Four bosons on a ring with a barrier

Four bosons (ħ = m = 1) move in the continuum on a ring of circumference 10, with −5 ≤ x ≤ 5, in the potential v(x) = 0.2χ[−0.25, 0.25], where χ is 1 on its interval and 0 elsewhere. They have the Rydberg-dressed repulsion w(r) = 1/[1 + r⁶] along the chord r = (10/π)|sin(πΔx/10)|. E is the lowest level without flux. What does a flux Φ of half a quantum do?

Bounds, including those on one-particle levels, are rounded outwards (lower ones down, upper ones up). Gaps come from the printed numbers.

The lowest one-particle levels are:
Φ | orbital | free wavenumber | energy to first order in v | certified at least
0 | 1 | 0 | 0 + 0.010 | 0.008
0 | 2, 3 | ±(1/5)π | 0.197 + 0.010 ± 0.010 | 0.197, 0.216
0 | 4, 5 | ±(2/5)π | 0.790 + 0.010 ± 0.009 | 0.790, 0.809
½ | 1, 2 | ±(1/10)π | 0.049 + 0.010 ± 0.010 | 0.049, 0.067
Dropping w gives E ≥ 4 × 0.008 = 0.032.

A preliminary trial state gives E ≤ 0.88. Bazley's inequality w ≥ P[P(w + c)⁻¹P]⁻¹P − c holds for any projection P and shift c > 0. If P keeps the orbital products with energy under the cutoff 0.88 + 6c, all others stay at or above 0.88, and a finite matrix gives the bound. Projected singly, the pairs in the orbitals (1,1,1,1), even or odd under exchange, would trade means for harmonic means:
pair | number | ⟨w⟩ | 1/⟨1/(w + 0.05)⟩ − 0.05
(1,1) even | 6 | 0.219 | 0.029
First order is about 0.032 + 6 × 0.219 ≈ 1.346. The cutoff 1.18 keeps 21 states and gives 0.394. The best trial state's main configurations in the first eight orbitals have these uncertified weights.
orbitals | energy | in that matrix's lowest state | in the best trial state
(1,1,1,1) | 4 × 0.008 = 0.032 | 0.8479 | 0.6873
(1,1,2,2) | 2 × 0.008 + 2 × 0.197 = 0.410 | 0.0751 | 0.1029
(1,1,3,3) | 2 × 0.008 + 2 × 0.216 = 0.448 | 0.0569 | 0.0904
(1,2,3,4) | 0.008 + 0.197 + 0.216 + 0.790 = 1.211 | left out | 0.0233
(1,1,1,3) | 3 × 0.008 + 0.216 = 0.240 | 0.0141 | 0.0178
(1,1,4,4) | 2 × 0.008 + 2 × 0.790 = 1.596 | left out | 0.0139
(1,1,5,5) | 2 × 0.008 + 2 × 0.809 = 1.634 | left out | 0.0129
all others | – | 0.0060 | 0.0515

Rayleigh–Ritz gives upper bounds, and gaps are relative to w's effect, 0.830.
c | cutoff | states | lower | upper | gap | time
0.05 | 1.18 | 21 | 0.39 | 1.02 | 76% | 30 ms
0.2 | 2.08 | 59 | 0.74 | 0.90 | 19% | 30 ms
0.5 | 3.88 | 161 | 0.844 | 0.864 | 2.4% | 50 ms
1 | 6.88 | 425 | 0.8561 | 0.8618 | 0.69% | 0.096 s
2 | 12.88 | 1301 | 0.8587 | 0.8616 | 0.35% | 0.84 s
So 0.8587 ≤ E ≤ 0.8616. The trial state has ⟨Σw⟩ ≈ 0.601 and largest natural occupations 3.309, 0.293, 0.274, 0.057.

The same method encloses the other state.
state | bound without w | main orbitals and weight | lower | upper | minus E
lowest level at Φ = ½ | 0.196 | (1,1,2,2), 49% | 1.0511 | 1.0541 | [0.1895, 0.1954]
The flux raises the ground state by between 0.1895 and 0.1954.

Other repulsions give:
w | ground state at Φ = 0 | at Φ = ½ | shift
0.1/[1 + r⁶] | [0.15429, 0.15449] | [0.34531, 0.34551] | [0.19082, 0.19122]
0.25/[1 + r⁶] | [0.30590, 0.30679] | [0.50043, 0.50132] | [0.19364, 0.19542]
0.5/[1 + r⁶] | [0.5183, 0.5202] | [0.7128, 0.7147] | [0.1926, 0.1964]
1.5/[1 + r⁶] | [1.121, 1.133] | [1.311, 1.323] | [0.178, 0.202]